Effective mass along ∇z from the ground state's density, in a hexagonal lattice with space group P3̄m1

In the infinite continuum, H = −∇² + (∇²√ρ)/√ρ has ground state √ρ, where

ρ = 1 − 0.15 C₁ − 0.08 C₂
C₁ = cos x + cos y + cos(x − y)
C₂ = cos(x − z) + cos(y + z) + cos(x − y + z)

The coordinates are the phases of the reciprocal basis vectors, in which ∇² = ∂x² + ∂x∂y + ∂y² + 0.25∂z². For small k along ∇z the lowest band is φ|k|². Bound φ = m/m*, which is also a mean-field condensate's superfluid fraction at this density.

Bounds are rounded outwards (lower ones down, upper ones up). Percentages come from the printed numbers.

For periodic u, the state √ρ exp(iκ(z + u)) has energy κ²J, where J = ⟨ρ|∇(z + u)|²⟩ is a mean over the cell. The best u is exact to order κ², so φ = min J/0.25. Subdivision and a term-by-term estimate prove 0.31 ≤ ρ ≤ 1.47, so φ ≥ 0.31. By Cauchy–Schwarz, any conserved current also gives a lower bound. A uniform one gives φ ≥ 1/⟨1/ρ⟩ ≥ 0.94, and straight streamlines (Leggett) the mean of each line's harmonic mean, φ ≥ 0.98. At fixed z, ρ averages to 1, so no u(z) improves on φ ≤ 1.

Any u has a residual r = ∇·ρ∇(z + u), and correcting it would lower J by exactly ⟨r (−∇·ρ∇)⁻¹ r⟩. Replacing ρ there by its extremes puts the minimum between J − R/0.31 and J − R/1.47, where R = ⟨r (−∇²)⁻¹ r⟩. These seven waves are needed, with −∇²f = tf:

wave | t | mean square
f₁ = sin(x − z) − sin(y + z) − sin(x − y + z) | 1.25 | 3/2
f₂ = sin z | 0.25 | 1/2
f₃ = sin(x + z) − sin(y − z) − sin(x − y − z) | 1.25 | 3/2
f₄ = sin(x + 2z) − sin(y − 2z) − sin(x − y − 2z) | 2 | 3/2
f₅ = [cos(2x − y) + cos(x − 2y) + cos(x + y)] sin z | 3.25 | 3/4
f₆ = sin(2x − z) − sin(2y + z) − sin(2x − 2y + z) | 4.25 | 3/2
f₇ = sin(2x − 2z) − sin(2y + 2z) − sin(2x − 2y + 2z) | 5 | 3/2

∇z·∇C₁ = 0 and ∇z·∇C₂ = 0.25 f₁. So u = 0 has r = −0.02 f₁ and R = 0.02²×(3/2)/1.25 ≈ 0.0004800, giving 0.9938 ≤ φ ≤ 0.9987. Next vary u in f₁.

−∇·(C₁∇f₁) = −(3/8) f₂ − (3/4) f₃ − (7/4) f₅ + (9/8) f₆
−∇·(C₂∇f₁) = −f₄ + (5/4) f₇

With coefficient c₁, J = 0.25 + 0.06 c₁ + 1.875 c₁². Near its minimum, u = −0.016 f₁ has J ≈ 0.249520 and
r = 0.0009 f₂ + 0.0018 f₃ + 0.00128 f₄ + 0.0042 f₅ − 0.0027 f₆ − 0.0016 f₇.
Then R ≈ 1.415×10⁻⁵ (its largest parts being 29% from f₅, 27% from f₃ and 18% from f₆), so 0.99789 ≤ φ ≤ 0.99805. The best u has the symmetry of ∇z·∇ρ, and all such waves up to a cutoff give:

symmetrized waves in u | J/0.25 ≤ | φ ≥ | φ ≤ | width/(1 − φ) | time
5 with t ≤ 1.25 | 0.998057 | 0.997930 | 0.998030 | 5.0% | 1 ms
11 with t ≤ 3.25 | 0.998031 | 0.997970 | 0.998018 | 2.4% | 1 ms
26 with t ≤ 7 | 0.9980109 | 0.9980060 | 0.9980098 | 0.19% | 2 ms
60 with t ≤ 13 | 0.99800895 | 0.99800873 | 0.99800890 | 0.0085% | 2 ms
132 with t ≤ 23.25 | 0.99800886 | 0.99800885 | 0.99800886 | 0.00050% | 3 ms

So 1.00199511 ≤ m*/m ≤ 1.00199513. Second order in ρ − 1 gives 1 − 0.0004800/0.25, which is provably too high, by about 3.6% of 1 − φ. Along ∇x, φ lies in [0.97775, 0.97776], so that direction is heavier.

Changing the modulation gives:

ρ | second order | certified φ
1 − 0.075 C₁ − 0.04 C₂ | 0.99952 | [0.99951, 0.99952]
1 − 0.08 C₂ | 0.99808 | [0.99807, 0.99808]
1 − 0.15 C₁ | 1 | 1